When does a Dirac level dive? Critical couplings of a hollow shell of charge in two dimensions

In the continuum in two dimensions (ħ = c = 1, unit mass), the radial Dirac equations are G′ + κG/r = (1 + E − V)F and F′ − κF/r = (1 − E + V)G. Here V = −ζf, with f = 1/0.23 for r < 0.23 and 1/r beyond. For κ = −1/2, 1/2 and −3/2, bound the ζ at which the lowest level reaches the lower continuum, E = −1. Errors are relative to that ζ.

Bounds are rounded outwards (lower ones down, upper ones up). Errors come from the printed numbers.

At E = −1, eliminating F leaves the form ∫[(G′ + κG/r)²/(ζf) + (2 − ζf)G²] dr, which is positive until the level dives. Completing the square with any y(r) gives ζ ≥ inf L, where L = (2 + y′ − 2κy/r)/((1 + y²)f). Setting the form to zero for a trial G, with averages in G², gives ζ ≤ (1 + √(1 + PK))/P, with P = ⟨f⟩ and K = ⟨(G′/G + κ/r)²/f⟩. From a simple start, and with coefficients from convex optimization, each step adds the term that does best and can be rounded and proved in interval arithmetic, with near ties going to the shorter formula. A few of the others, picked by rank, are compared with it, using unrounded and uncertified optima. The tables give L at a few radii, the lower bound's error, and the time to round and prove it. Errors are measured from the middle of a validated node count's interval.

Take κ = −1/2.
1. With y = 0.6, L = (2 + 0.6/r)/(1.36f) ≥ 0.77, tightest at r ≈ 0.23.
2. Adding r/(1 + r²) removes 71% of the error. That gain would be 97% as large with r/√(1 + r²) and 56% with r/(0.2 + r). The constant drops out. With y = 2.7r/(1 + r²), y′ + y/r = 5.4/(1 + r²)² and L ≥ 1.16, tightest at r ≈ 0.23 and 0.85.
A node count gives 1.3181 < ζ < 1.3182.
step | L(0.04) | L(0.14) | L(0.3) | L(0.63) | L(2) | error | time
1 | 2.88 | 1.06 | 0.88 | 1.37 | 3.38 | 42% | 10 ms
2 | 1.68 | 1.45 | 1.26 | 1.21 | 2.05 | 12% | 30 ms
G = √r e^(−2.4r) has P ≈ 2.90634 and K = ⟨2.4²/f⟩ ≈ 2.55973, so ζ ≤ 1.344 (2.0%).

Take κ = 1/2.
1. With y = −0.6, L = (2 + 0.6/r)/(1.36f) ≥ 0.77, tightest at r ≈ 0.23.
2. Adding 1/(0.01 + r) removes 88% of the error. That gain would be 97% as large with r/(0.05 + r). With y = 0.7 − 0.36/(0.01 + r), y′ − y/r = −0.7/r + 36(1 + 200r)/(r(1 + 100r)²) and L ≥ 1.64, tightest at r ≈ 0.042, 0.23 and 0.66.
A node count gives 1.7574 < ζ < 1.7575.
step | L(0.04) | L(0.14) | L(0.3) | L(0.63) | L(2) | error | time
1 | 2.88 | 1.06 | 0.88 | 1.37 | 3.38 | 56% | 9 ms
2 | 1.64 | 1.78 | 1.80 | 1.65 | 2.88 | 6.7% | 80 ms
G = r^(3/2) e^(−3.6r) has P ≈ 2.22214 and K = ⟨(2/r − 3.6)²/f⟩ ≈ 3.57462, so ζ ≤ 1.796 (2.2%). G = r³ e^(−9.6√r) has P ≈ 2.21758 and K = ⟨(3.5/r − 4.8/√r)²/f⟩ ≈ 3.42664, so ζ ≤ 1.774 (0.94%).

Take κ = −3/2.
1. With y = 0.9, L = (2 + 2.7/r)/(1.81f) ≥ 1.74, tightest at r ≈ 0.23.
2. Adding r/(0.01 + r²) removes 81% of the error. That gain would be 97% as large with r e^(−10r). With y = 1.6 − 0.26r/(0.01 + r²), y′ + 3y/r = 4.8/r − 104(1 + 50r²)/(1 + 100r²)² and L ≥ 2.149, tightest at r ≈ 0.23 and 0.58.
A node count gives 2.2470 < ζ < 2.2471.
step | L(0.1) | L(0.21) | L(0.36) | L(0.65) | L(1) | error | time
1 | 3.69 | 1.89 | 1.89 | 2.21 | 2.60 | 23% | 10 ms
2 | 2.321 | 2.296 | 2.190 | 2.153 | 2.241 | 4.4% | 80 ms
G = r^(3/2) e^(−4.6r) has P ≈ 2.69371 and K = ⟨4.6²/f⟩ ≈ 9.41379, so ζ ≤ 2.278 (1.4%). G = r⁴ e^(−18r^(1/3)) has P ≈ 2.63494 and K = ⟨(2.5/r − 6/r^(2/3))²/f⟩ ≈ 8.92051, so ζ ≤ 2.259 (0.53%).

The local and trial bounds alone prove that κ = −1/2 dives before κ = 1/2, and prove that κ = 1/2 dives before κ = −3/2.